A particle in a polyiamond of 20 triangles

·· ▲A ·· ▲B ·· ·· ··
▲C ▼D ▲E ▼F ▲G ▼H ▲I
▼J ▲K ▼L ▲M ▼N ▲O ▼P
·· ▼Q ▲R ▼S ·· ▼T ··

These equilateral triangles of side 1 are joined along their common edges. Bound the lowest eigenvalue λ₁ of the continuum −∇² with hard walls. Where is the particle?

Bounds are rounded outwards (lower ones down, upper ones up), and the tabulated levels μ are rounded down. Gaps come from the printed bounds.

The area is 5√3, so Faber–Krahn gives λ₁ ≥ 2.097. Along the three lattice directions, chord lengths ℓ are at most (4, 3, 3) in E, F, G, K, L, M and N; (4, 3, 2) in C, D, H, J and O; (3, 3, 2) in Q, R and S. Each chord costs at least π²/ℓ², |∇ψ|² is 2/3 of the three squared derivatives' sum, and no triangle, listed or not, has a smaller Σ1/ℓ² than the first, so λ₁ ≥ (2π²/3)(1/16 + 1/9 + 1/9) ≥ 1.873.

Crouzeix–Raviart functions are linear on each triangle and match only at edge midpoints. Their lowest level μ obeys μu = 16u − 4s, where s sums u over the other edges of an edge's two triangles. By Collatz–Wielandt, the largest s/u for any positive u on the 23 inner edges bounds μ from below:

edge | u | s | s/u ≤
AD | 33 | 39 + 75 = 114 | 3.455
BF | 49 | 88 + 81 = 169 | 3.449
CD | 39 | 33 + 24 + 75 = 132 | 3.385
CJ | 24 | 39 + 43 = 82 | 3.417
DE | 75 | 33 + 39 + 88 + 99 = 259 | 3.454
EF | 88 | 49 + 75 + 99 + 81 = 304 | 3.455
EL | 99 | 75 + 88 + 82 + 97 = 342 | 3.455
FG | 81 | 49 + 88 + 55 + 87 = 279 | 3.445
GH | 55 | 81 + 87 + 21 = 189 | 3.437
GN | 87 | 81 + 55 + 92 + 71 = 299 | 3.437
HI | 21 | 55 + 17 = 72 | 3.429
IP | 17 | 21 + 35 = 56 | 3.295
JK | 43 | 24 + 82 + 42 = 148 | 3.442
KL | 82 | 99 + 43 + 42 + 97 = 281 | 3.427
KQ | 42 | 43 + 82 + 20 = 145 | 3.453
LM | 97 | 99 + 82 + 92 + 62 = 335 | 3.454
MN | 92 | 87 + 97 + 62 + 71 = 317 | 3.446
MS | 62 | 97 + 92 + 24 = 213 | 3.436
NO | 71 | 87 + 92 + 35 + 31 = 245 | 3.451
OP | 35 | 17 + 71 + 31 = 119 | 3.400
OT | 31 | 71 + 35 = 106 | 3.420
QR | 20 | 42 + 24 = 66 | 3.300
RS | 24 | 62 + 20 = 82 | 3.417

So μ ≥ 16 − 4×38/11 = 24/11, from AD, EF and EL. Liu's bound 1/λ₁ ≤ 1/μ + (0.1893h)² allows for what such functions miss on triangles of side h. With h = 1 it gives λ₁ ≥ 2.023. From above, take a continuous piecewise linear ψ with these values on the lattice with h = 1/2, where dots lie on the wall:

         ·       ·
       ·   ·   ·   ·
     ·   4   ·   5   ·   ·   ·
   ·   7  11  13  11   8   4   ·
 ·   6  14  18  18  14   9   3   ·
   ·   9  16  18  14   9   5   ·
     ·   9  13  10   ·   3   ·
       ·   6   6   ·   ·   ·
         ·   ·   ·       ·

With Σψ² = 3141 and Σψψ′ = 7776 over neighbouring pairs, λ₁ ≤ 32(9423 − 7776)/(9423 + 7776) ≤ 3.065. On finer meshes, the same two methods give:

h | edges | μ | lower | upper | gap/upper | time
1/2 | 106 | 2.536 | 2.479 | 3.055 | 19% | 9 ms
1/4 | 452 | 2.659 | 2.643 | 2.851 | 7.3% | 20 ms
1/8 | 1864 | 2.7093 | 2.705 | 2.784 | 2.8% | 40 ms
1/16 | 7568 | 2.7294 | 2.728 | 2.760 | 1.2% | 0.3 s (also bounding λ₂ to λ₅)

Given λ₂ ≥ 5.3 from the last mesh, Lehmann–Goerisch with 1713 quartic functions narrows this to 2.74375 ≤ λ₁ ≤ 2.74390.

From the largest down, the probabilities in the best trial state, and in brackets those of the Crouzeix–Raviart eigenvector at h = 1 (both uncertified), are L 18.6% (15.0%), E 13.3% (13.6%), M 13.1% (12.5%), N 10.7% (12.0%), G 8.9% (9.8%), K 8.0% (5.9%), F 7.4% (9.8%), D 3.9% (4.8%), S 2.5% (2.5%), O 2.5% (4.1%), J 2.2% (1.4%), Q 2.0% (1.2%) and the other eight together 6.9% (7.4%).